How small can Th³³⁺ be?

The thorium ion Th³³⁺ has 57 electrons and a fixed nucleus, with H = Σᵢ(−½∇ᵢ² − 90/rᵢ) + W (continuum, nonrelativistic, atomic units), where W sums 1/rᵢⱼ over 1596 pairs. What do bounds on energies prove about ⟨Σrᵢ⟩, ⟨Σrᵢ²⟩ and ⟨Σ1/rᵢ²⟩ in an exact ground state, of energy E?

Bounds are rounded outwards (lower ones down, upper ones up), as are the two percentages that pin ⟨Σ1/rᵢ²⟩. The gap and percentages come from the printed numbers.

The Hartree–Fock determinant [Kr] 4d¹⁰ 4f¹¹ ⁴I° gives E ≤ −23830. So for an observable A and any number t, a lower bound L on H + tA gives, in the ground state, t⟨A⟩ ≥ L − E ≥ L + 23830. Smearing the 57 electrons to Gaussians of width s lowers their repulsion, and their difference from a screening charge (charges q shaped like exp(−r²/a²)) has a positive Coulomb energy. Dropping that square gives Onsager's inequality W ≥ Σᵢu(rᵢ) − D, with u(r) = maxₛ[Σq erf(r/√(a² + s²))/r − 1/(√(2π)s)] and D = ΣΣqq′/√(π(a² + a′²)). That leaves independent electrons, whose lowest levels we add up. At t = 0, (q, a) = (1.7, 0.016), (5.3, 0.045), (15.8, 0.11), (34.3, 0.3) gives D ≤ 6880.55 (the unrounded sum of self-energies near 72.1, 249, 905, 1565 and cross terms near 213, 273, 219, 795, 676, 1914). At a few radii, with one term for each Gaussian and the smeared electron's self-energy last, adding the terms as rounded:

r | best s | u(r) | screened charge 90 − ru
0.01 | 0.011 | 91 + 127 + 161 + 129 − 36 = 472 | 85.3
0.02 | 0.014 | 69 + 120 + 159 + 129 − 28 = 449 | 81.0
0.05 | 0.023 | 33.6 + 88.9 + 148.8 + 127.5 − 17.3 = 381.5 | 70.9
0.1 | 0.036 | 17.0 + 52.3 + 123.0 + 123.6 − 11.1 = 304.8 | 59.5
0.2 | 0.063 | 8.5 + 26.5 + 77.0 + 110.4 − 6.3 = 216.1 | 46.8
0.5 | 0.15 | 3.40 + 10.60 + 31.60 + 66.20 − 2.66 = 109.14 | 35.4
1 | 0.40 | 1.70 + 5.30 + 15.79 + 34.14 − 1.00 = 55.93 | 34.1

Lower bounds on the filled levels of −½∇² − 90/r + u are 1s² −3594.78, 2s² −657.88, 2p⁶ −639.16, 3s² −195.28, 3p⁶ −185.82, 3d¹⁰ −167.66, 4s² −76.04, 4p⁶ −71.61, 4d¹⁰ −63.28, 4f¹¹ −51.96, so E ≥ −17308.46 − 6880.55 ≥ −24190. That gap, 360 or 1.5% of the upper bound's size, gets divided by t, so t can't be small, while a large t distorts the atom.

The virial theorem puts the kinetic energy at T ≤ 24190. Hardy's inequality gives ⟨Σ1/rᵢ²⟩ ≤ 8T ≤ 193520. Filling oscillator shells, 2 × 1.5 + 6 × 2.5 + 12 × 3.5 + 20 × 4.5 + 17 × 5.5 = 243.5, gives ⟨Σrᵢ²⟩ ≥ 243.5²/2T ≥ 1.22. Filling hydrogenic ones gives ⟨Σ1/rᵢ⟩ ≤ 2√((2/2 + 8/8 + 18/18 + 29/32)T) ≤ 615, so ⟨Σrᵢ⟩ ≥ 57²/615 ≥ 5.2. Adding tA to the one-electron potential, and refitting the screening, gives, around the best t:

A | t | L | ⟨A⟩
Σ1/rᵢ² | −0.015 | −24879 | ≤ 69934
Σ1/rᵢ² | −0.03 | −25675 | ≤ 61500
Σ1/rᵢ² | −0.07 | −28678 | ≤ 69258
Σ1/rᵢ² | 0.02 | −23395 | ≥ 21750
Σ1/rᵢ² | 0.05 | −22399 | ≥ 28620
Σ1/rᵢ² | 0.1 | −21083 | ≥ 27470
Σrᵢ | 150 | −22342 | ≥ 9.9
Σrᵢ | 300 | −20666 | ≥ 10.5
Σrᵢ | 700 | −16641 | ≥ 10.2
Σrᵢ² | 300 | −23115 | ≥ 2.38
Σrᵢ² | 700 | −21995 | ≥ 2.62
Σrᵢ² | 1500 | −20192 | ≥ 2.42

With the term 700r², (q, a) = (1.6, 0.016), (4.4, 0.041), (12.9, 0.094), (38.3, 0.22) gives D ≤ 8161.23 and, per electron, the lower bounds 1s² −3552.75, 2s² −616.79, 2p⁶ −597.91, 3s² −147.03, 3p⁶ −138.61, 3d¹⁰ −122.97, 4s² 10.49, 4p⁶ 13.02, 4d¹⁰ 16.39, 4f¹¹ 16.91, so H + tA ≥ −13832.95 − 8161.23 ≥ −21995. Hence ⟨Σrᵢ²⟩ ≥ (−21995 + 23830)/700 ≥ 2.62.

With the term 300r, (q, a) = (1.7, 0.016), (5, 0.043), (13.8, 0.1), (36.6, 0.23) gives D ≤ 8032.41 and, per electron, the lower bounds 1s² −3548.86, 2s² −602.72, 2p⁶ −585.89, 3s² −121.76, 3p⁶ −114.07, 3d¹⁰ −100.07, 4s² 30.39, 4p⁶ 33.44, 4d¹⁰ 38.31, 4f¹¹ 42.66, so H + tA ≥ −12633.36 − 8032.41 ≥ −20666. Hence ⟨Σrᵢ⟩ ≥ (−20666 + 23830)/300 ≥ 10.5.

The term −0.03/r² lowers the effective l of s states to √(¼ − 0.06) − ½ = −0.064. Then (q, a) = (1.7, 0.015), (5.4, 0.043), (15.2, 0.11), (34.3, 0.29) gives D ≤ 6914.26 and, per electron, the lower bounds 1s² −4156.74, 2s² −717.94, 2p⁶ −655.82, 3s² −209.14, 3p⁶ −189.70, 3d¹⁰ −169.84, 4s² −80.43, 4p⁶ −73.13, 4d¹⁰ −64.26, 4f¹¹ −52.60, so H + tA ≥ −18760.00 − 6914.26 ≥ −25675. Hence ⟨Σ1/rᵢ²⟩ ≤ (−25675 + 23830)/(−0.03) ≤ 61500.

For comparison, per electron in the determinant's (not canonical) orbitals:

subshell | ⟨1/r²⟩ | ⟨r⟩ | ⟨r²⟩
1s | 16034 | 0.0168 | 0.000377
2s | 1816 | 0.0703 | 0.00579
2p | 607 | 0.0593 | 0.00425
3s | 427 | 0.175 | 0.0348
3p | 143 | 0.166 | 0.0318
3d | 83.6 | 0.144 | 0.0241
4s | 121 | 0.366 | 0.150
4p | 40.3 | 0.365 | 0.150
4d | 22.8 | 0.359 | 0.147
4f | 14.2 | 0.338 | 0.131
sum over all 57 | 42758 | 13.5 | 4.65

So ⟨Σ1/rᵢ²⟩, of which 1s supplies 75%, is pinned between 66% and 144% of the determinant's value. The bound on ⟨Σrᵢ⟩ reaches 78% (from T alone, 39%), and that on ⟨Σrᵢ²⟩, of which 4d supplies 32%, reaches 56% (from T alone, 26%). Neither gets an upper bound, since for t < 0 the energy is unbounded below.